Cutting planes from counting electrons and coupling spins: 9 electrons in 7 orbitals of the radical [N]=CN=NO with its C–N3–N4–O dihedral at 180°

The radical CH₂N₃O (SMILES [N]=CN=NO, with its heavy atoms numbered from the left), turned about its N3–N4 bond so that the dihedral C–N3–N4–O is 180° (from 175°). Bond lengths in Å: N3–N4 1.23. We keep 9 electrons in 7 localized ROHF/6-31G* orbitals of the doublet, and freeze the other 28. Filled in the mean field: 1 = σ(N3–N4), 2 = sp(N1), 3 = π(N3–N4), 4 = sp(N3). Half filled: 5 = p(N1). Empty: 6 = π*(N3–N4), 7 = σ*(N3–N4).

H = Σ h_pq E_pq + ½ Σ (pq|rs)(E_pq E_rs − δ_qr E_ps), where E_pq = a_p†a_q + b_p†b_q, and a and b annihilate up and down electrons. Our bounds are for this finite model, defined by these rounded integrals, with h_pq = h_qp, (pq|rs) = (qp|rs) = (rs|pq) and all others zero. Repulsion integrals under 8 were replaced by their mean field. All energies are in millihartree.
h11 = −4869, h22 = −3102, h33 = −3767, h44 = −3916, h55 = −2938, h66 = −3373, h77 = −3350, h12 = 2, h14 = −134, h15 = 2, h17 = −280, h23 = 5, h24 = −3, h25 = −36, h26 = 28, h35 = 35, h36 = −336, h45 = −26, h47 = −63, h56 = 17, h57 = 24, h67 = 2
(11|11) = 891, (11|22) = 181, (11|33) = 612, (11|44) = 525, (11|55) = 217, (11|66) = 593, (11|77) = 792, (22|22) = 763, (22|33) = 182, (22|44) = 191, (22|55) = 606, (22|66) = 177, (22|77) = 180, (33|33) = 541, (33|44) = 481, (33|55) = 216, (33|66) = 539, (33|77) = 589, (44|44) = 744, (44|55) = 228, (44|66) = 481, (44|77) = 543, (55|55) = 637, (55|66) = 209, (55|77) = 216, (66|66) = 570, (66|77) = 601, (77|77) = 771
(13|13) = 72, (14|14) = 28, (16|16) = 26, (17|17) = 183, (25|25) = 86, (34|34) = 33, (36|36) = 167, (37|37) = 33, (46|46) = 38, (47|47) = 37, (67|67) = 42
(11|15) = 9, (11|25) = 9, (11|26) = −10, (11|35) = −15, (11|45) = 21, (11|47) = 45, (11|57) = −11, (22|15) = −9, (22|17) = 12, (22|26) = 16, (22|35) = 9, (22|36) = 19, (22|45) = −18, (22|47) = −8, (22|56) = −9, (33|17) = 9, (33|25) = 9, (33|26) = −9, (33|35) = −12, (33|36) = 12, (33|45) = 12, (33|47) = 21, (44|14) = 30, (44|15) = 8, (44|17) = 120, (44|26) = −8, (44|35) = −10, (44|36) = 146, (44|45) = 16, (44|47) = −12, (55|14) = −8, (55|15) = −10, (55|17) = 19, (55|26) = 10, (55|35) = 10, (55|36) = 28, (55|45) = −20, (55|47) = −11, (55|56) = −9, (66|17) = −13, (66|25) = 8, (66|26) = −10, (66|35) = −13, (66|36) = −17, (66|45) = 11, (66|47) = 20, (77|15) = 8, (77|25) = 8, (77|26) = −10, (77|35) = −15, (77|45) = 18, (77|47) = 31, (77|57) = −8
(13|34) = 19, (13|46) = 23, (13|67) = 50, (14|17) = 18, (14|36) = 14, (14|47) = 20, (16|34) = 11, (16|37) = 29, (16|46) = 9, (17|36) = 134, (17|47) = −17, (34|37) = 11, (34|46) = 34, (34|67) = 11, (36|47) = −20, (37|46) = 9, (46|67) = 15

How far can a lower bound on the energy E of the lowest doublet be raised by linear inequalities that can be derived by hand, with no new matrix conditions? The variational 2-RDM (two-electron reduced density matrix) lower bound, or bootstrap, is a semidefinite program. Its unknowns are the one- and two-body moments (expectation values), and it minimizes ⟨H⟩ under conditions that the true state meets. The moments that it finds, the minimizer, need not be those of any state. They can be taken real, and averaged over spin rotations. For an open shell, averaging over rotations makes the program smaller but the bound weaker. We start with the sum rules ⟨N⟩ = 9, ⟨E_pq N⟩ = 9⟨E_pq⟩ and ⟨S²⟩ = ¾, and with ⟨O†O⟩ ≥ 0 for every O that removes two electrons (the P condition), adds two (Q) or moves one (G). At each step we try several further conditions, and keep the cheapest that gains at least two thirds as much as the best.

For orbital 1, say, α1 = a1†a1, β1 = b1†b1, α1′ = 1 − α1, n1 = E11, q1 = n1 − 1, S1 is its spin, and z1, s1 and d1 project on zero, single and double occupation. A configuration lists the number of electrons in each orbital. The upper bound comes from a truncated configuration-interaction (CI) trial state, here CI in the configurations 2222100, 2202120, 1212111, 0222102, 2211111, 2220120, 0202122, 2212110, 2202102, 2220102, 1221102 and 0222120, at −20503.909. Its main configurations, with their weights rounded down, are 2222100 95.5%, 2202120 3.0%, 1212111 0.87%, 0222102 0.30%, 2211111 0.08%, 2220120 0.07%. We build several such states with the help of full CI, which is affordable here, and pick one with a small error. Full CI also guides the search, by showing how much is left to gain. Numbers are computed in floating point unless they are called proved. Proved bounds are rounded outwards. Unproved energies and gains can be off by 1 in their last digit, as we round them so that they add up. Working uses the printed numbers, an expectation value given without working uses the unrounded moments, and a 0 may be a small number rounded.

Step 1. P, Q and G give −20507.363, which leaves a gap of 3.454. We show a few of the moments, rounded, in units of 10⁻⁴. We mostly pick ones that differ a lot from the trial state's, or that a test below depends on.
moment | meaning | trial state | minimizer
d7 | σ*(N3–N4) doubly occupied | 39 | 51
z1 | σ(N3–N4) empty | 34 | 42
q5n7 | excess electrons in p(N1) times electrons in σ*(N3–N4) | 0 | 28
S1·S6 | spin correlation of σ(N3–N4) and π*(N3–N4) | 21 | 34
S3·S5 | spin correlation of π(N3–N4) and p(N1) | 0 | −215
S5·S6 | spin correlation of p(N1) and π*(N3–N4) | 0 | 186
E61E73 | electrons from σ(N3–N4) to π*(N3–N4) and from π(N3–N4) to σ*(N3–N4) | 189 | 34
Against the trial state, the minimizer changes the terms of H that move no electrons by +5.39. Among the others, it saves most on moving two electrons from σ(N3–N4) and π(N3–N4) to π*(N3–N4) and σ*(N3–N4) (−2.57), then a pair from σ(N3–N4) to σ*(N3–N4) (−1.75), then a pair from π(N3–N4) to π*(N3–N4) (−1.46).

To find the numbered tests, we scan thousands of simple inequalities at the minimizer, and pick a few that it breaks, favouring short ones with a large estimated gain.

(1) An orbital that is empty or doubly occupied acts as a spin ½ (Anderson's pseudospin), which adding a pair flips. W = ¼[(n5 − 1)(n7 − 1) − (E57² + E75²)] is a product of the pseudospins of p(N1) and σ*(N3–N4). It is ¼ or −¾ if neither is singly occupied, and otherwise 0. So W ≤ ¼(1 − s5).
⟨¼(1 − s5) − W⟩ = ⟨¼ + ¼ q5 − ¼ s5 − ¼ q5n7 + ½ E75²⟩ = 2500 + ¼(1) − ¼(9991) − ¼(28) + ½(0) = −4.5, which is impossible. The trial state gives 0.

(2) The spin of π*(N3–N4) can couple to σ(N3–N4) only while that holds one electron, and S1·S6 is −¾ in a singlet and ¼ in a triplet. So S1·S6 ≤ ¼ s1.
⟨¼ s1 − S1·S6⟩ = ¼(90) − 34 = −11.5, which is impossible. The trial state gives 1.2.

(3) The spin of σ*(N3–N4) can't pair fully with σ(N3–N4) and π*(N3–N4) at once. They have spin j ≤ 1, and its product with a spin ½ is at least −(j + 1)/2. So S7·(S1 + S6) ≥ −s7.
⟨s7 + S1·S7 + S6·S7⟩ = 77 + (−52) + (−52) = −27, which is impossible. The trial state gives 11.1. Mixing in 27/38.1 ≈ 71% of the trial state would repair it, so alone it can close at most that much of the gap.

A triangle inequality says that the probabilities of an occupation pattern on three spin orbitals and of its opposite have a nonnegative sum.
A condition's cost is its number of Lagrange multipliers: one for an equation or inequality, and r(r + 1)/2 for each spin block with r rows, which makes 3724 for P, Q and G. Its gain is the rise in the bound when we add it and solve again.
condition | cost | gain
(1) alone | 1 | 0.028
(2) alone | 1 | 0.109
(3) alone | 1 | 0.241
(1) for every choice of orbitals | 42 | 0.063
(2) for every choice of orbitals | 42 | 0.160
(3) for every choice of orbitals | 105 | 0.311
all triangle inequalities | 728 | 0.152
We keep (3) alone, and the gap falls to 3.213.

Step 2.
moment | meaning | trial state | minimizer
z4 | sp(N3) empty | 10 | 20
q5n7 | excess electrons in p(N1) times electrons in σ*(N3–N4) | 0 | 31
S3·S5 | spin correlation of π(N3–N4) and p(N1) | 0 | −206
S5·S6 | spin correlation of p(N1) and π*(N3–N4) | 0 | 186
E71² | a pair from σ(N3–N4) to σ*(N3–N4) | −1135 | −1237

(4) X = β3′ + α5 − α3′ takes integer values, so X(X − 1) ≥ 0.
⟨½X(X − 1)⟩ = ⟨α3′ − α3′β3′ − α3′α5 + β3′α5⟩ = 382 − 334 − 264 + 127 = −89, which is impossible. The trial state gives 49. So alone it can close at most 89/138 ≈ 64% of the gap.

(5) W = ¼[(n5 − 1)(n7 − 1) + (E57² + E75²)] is a product of the pseudospins of p(N1) and σ*(N3–N4). It is ¼ or −¾ if neither is singly occupied, and otherwise 0. So W ≤ ¼(1 − s5).
⟨¼(1 − s5) − W⟩ = ⟨¼ + ¼ q5 − ¼ s5 − ¼ q5n7 − ½ E75²⟩ = 2500 + ¼(2) − ¼(9991) − ¼(31) − ½(0) = −5, which is impossible. The trial state gives 0.

(6) W = S4·S7 − 3 S3·S4 vanishes unless sp(N3) has an unpaired electron. If only orbital 7 has one too, W ≥ −¾, and if only 3 has, W ≥ −¾. If both have, W is −½ in the quartet and ½ ± ½√13 in the doublets. So, rounding down, W ≥ −(11/8) s4.
⟨(11/8) s4 + S4·S7 − 3 S3·S4⟩ = (11/8)(13) + (−10) − 3(6) ≈ −10.1, which is impossible. The trial state gives 2.6. So alone it can close at most 10.1/12.7 ≈ 80% of the gap.

condition | cost | gain
(4) alone | 1 | 0.015
(5) alone | 1 | 0.048
(6) alone | 1 | 0.029
(4) for every choice of orbitals | 42 | 0.015
(5) for every choice of orbitals | 42 | 0.069
(2) for every choice of orbitals | 42 | 0.087
(6) for every choice of orbitals | 210 | 0.077
all triangle inequalities | 728 | 0.131
We keep all triangle inequalities, and the gap falls to 3.082.

Step 3. The unit is now 10⁻⁵.
moment | meaning | trial state | minimizer
z1 | σ(N3–N4) empty | 340 | 414
z4 | sp(N3) empty | 96 | 194
S3·S5 | spin correlation of π(N3–N4) and p(N1) | 0 | −729
S5·S6 | spin correlation of p(N1) and π*(N3–N4) | 0 | 623
E71² | a pair from σ(N3–N4) to σ*(N3–N4) | −11348 | −12338

(7) The spin of σ(N3–N4) can't pair fully with π(N3–N4) and σ*(N3–N4) at once. They have spin j ≤ 1. So S1·(S3 + S7) ≥ −s1.
⟨s1 + S1·S3 + S1·S7⟩ = 849 + (−377) + (−520) = −48, which is impossible. The trial state gives 21.9. So alone it can close at most 48/69.9 ≈ 69% of the gap.

(8) The spin of π(N3–N4) can couple to sp(N3) only while that holds one electron. So S3·S4 ≤ ¼ s4.
⟨¼ s4 − S3·S4⟩ = ¼(131) − 56 = −23.25, which is impossible. The trial state gives 7.1. So alone it can close at most 23.25/30.35 ≈ 77% of the gap.

condition | cost | gain
(7) alone | 1 | 0.018
(8) alone | 1 | 0.028
(8) for every choice of orbitals | 42 | 0.055
(2) for every choice of orbitals | 42 | 0.055
(7) for every choice of orbitals | 105 | 0.029
(6) for every choice of orbitals | 210 | 0.045
We keep (8) for every choice of orbitals, and the gap falls to 3.027.

In one more step we solve with 3 conditions, but the one that we would keep narrows the gap by under 1%. We stop without it.

Erdahl's T1 condition is ⟨O†O + OO†⟩ ≥ 0 for any sum O of products of three annihilators. The three-body terms cancel. T2 is like T1, but for products of a creator followed by two annihilators. T2′ extends T2 by letting each of its two squares add its own single annihilators, on any of the same orbitals, to O.
These three additions cost 771, and close 12% of the gap. Leaving out each addition in turn would lose 0.139, 0.099 and 0.055. For comparison, P, Q and G would leave 1.359 with all of T1 at a cost of 6958, or 0.346 with all of T2′ at a cost of 74781. On top of all of T2′, our inequalities would add next to nothing.

For the member of the multiplet with Sz = S, which S₊ annihilates, instead of the average over rotations, P, Q and G alone would cost 10675 and leave an energy gap of 2.911.

For the conditions that we kept, the Lagrange multipliers write H as a constant plus terms with nonnegative expectation values (a sum-of-squares certificate, too long to print). Rounding them and the trial state, checking in exact arithmetic and rounding the result outwards proves −20506.937 ≤ E ≤ −20503.909.
Evaluating the certificate in the trial state shows where the remaining gap is, rounded so as to add up: 0.125 in P, 0.515 in Q, 2.166 in G, 0.168 in (3), 0.027 in all triangle inequalities and 0.026 in (8) for every choice of orbitals. Full CI gives −20504.220, so 0.311 of the gap is the trial state's own error.